Bound states of a network with five attractive vertices and one lead

The wires are AB of length 1; AH, CD, CH, DE of length 2; BC, BE, EF, FG, GH of length 3. A half-infinite lead starts at D. A continuous ψ has the energy ∫ψ′² + Σαψ(vertex)², with α = −2 at B, D, F and G; α = −1 at A; α = 0 at C, E and H. Count the levels λ = −κ² below the continuum, and bound them.

Bounds on λ and κ are rounded outwards (lower ones down, upper ones up), and for the supersolution κ coth κℓ is rounded down and κ/sinh κℓ up. Percentages come from the printed bounds, and are rounded up.

For given vertex values, named after the vertices, the least energy is approached with ψ linear on the wires and nearly constant on the leads:

A²/2 − B²/3 + 4C²/3 − D² + 7E²/6 − 4F²/3 − 4G²/3 + 4H²/3 − 2AB − AH − 2BC/3 − 2BE/3 − CD − CH − DE − 2EF/3 − 2FG/3 − 2GH/3
= (1/2)(A − 2B − H)² − (D + C/2 + E/2)² − (4/3)(F + E/4 + G/4)² − (5/4)(G − E/15 + 4H/15)² − (7/3)(B + C/7 + E/7 + 3H/7)² + (137/84)(C + 25E/137 − 30H/137)² + (18481/12330)(E + 2291H/18481)² + (23093/18481)H².

With four negative squares, there are exactly four negative levels.

Cutting every wire at its midpoint lowers all levels, and forcing ψ = 0 at a vertex's neighbours raises the lowest. Either way, each attractive vertex is left at the centre of a star, whose κ solves one equation.

vertex | cut star | pinned star
A | κ[tanh(κ/2) + tanh(κ)] = 1, κ ≤ 0.888 | unbound: Σ1/ℓ = 3/2 ≥ 1
B | κ[tanh(κ/2) + 2 tanh(3κ/2)] = 2, κ ≤ 0.915 | κ[coth(κ) + 2 coth(3κ)] = 2, κ ≥ 0.392
D | κ[1 + 2 tanh(κ)] = 2, κ ≤ 0.843 | κ[1 + 2 coth(2κ)] = 2, κ ≥ 0.583
F, G | κ[2 tanh(3κ/2)] = 2, κ ≤ 1.082 | κ[2 coth(3κ)] = 2, κ ≥ 0.994

So −1.18 ≤ λ₁ ≤ −0.988.

For given vertex values, the least energy plus κ²∫ψ² is a quadratic form. Its matrix Q has the diagonal α + κ×(leads) + Σκ coth κℓ and the off-diagonals −κ/sinh κℓ. At κ = 1.05, (κ coth κℓ, κ/sinh κℓ) is (1.343, 0.838) for ℓ = 1; (1.081, 0.262) for ℓ = 2; (1.053, 0.091) for ℓ = 3. Rounded down and applied to (1, 1, 1, 1, 1, 19, 20, 1), Q gives

A: 1.424×1 − 0.838×1 − 0.262×1 = 0.324
B: 1.449×1 − 0.838×1 − 0.091×(1 + 1) = 0.429
C: 3.215×1 − 0.091×1 − 0.262×(1 + 1) = 2.6
D: 1.212×1 − 0.262×(1 + 1) = 0.688
E: 3.187×1 − 0.091×(1 + 19) − 0.262×1 = 1.105
F: 0.106×19 − 0.091×(1 + 20) = 0.103
G: 0.106×20 − 0.091×(19 + 1) = 0.3
H: 3.215×1 − 0.262×(1 + 1) − 0.091×20 = 0.871

Such a positive vector with no negative row (a supersolution) makes Q positive semidefinite, so λ₁ ≥ −1.1025. In general Q has one negative pivot for each level below −κ². Take the pivots from A to H.

At κ = 1.044 they are 1.42, 0.938, 3.19, 1.18, 3.10, 0.093, 0.0067, 1.83, and at 1.043 the negative one is H's −0.45, so −1.0900 ≤ λ₁ ≤ −1.0878.
At κ = 0.94 they are 1.26, 0.577, 2.89, 0.880, 2.76, −0.111, 0.0072, 1.04, and at 0.939 the negative ones are F's −0.11 and H's −0.57, so −0.8836 ≤ λ₂ ≤ −0.8817.
At κ = 0.796 they are 1.07, 0.060, 2.18, 0.473, 1.74, −0.393, −0.326, 0.0095, and at 0.795 the negative ones are F's −0.40, G's −0.33 and H's −0.27, so −0.6337 ≤ λ₃ ≤ −0.6320.
At κ = 0.639 they are 0.879, −0.528, 2.23, 0.065, 0.0068, −6.06, −0.659, 2.19, and at 0.638 the negative ones are B's −0.53, E's −0.088, F's −0.25 and G's −0.52, so −0.4084 ≤ λ₄ ≤ −0.4070.

Against those upper bounds, κ² of the deepest cut stars overstates the binding energies by at most 7.7%, 33%, 33% and 94%, and the supersolution, with κ set just above the numerical ground state's, overstates the first by at most 1.4%.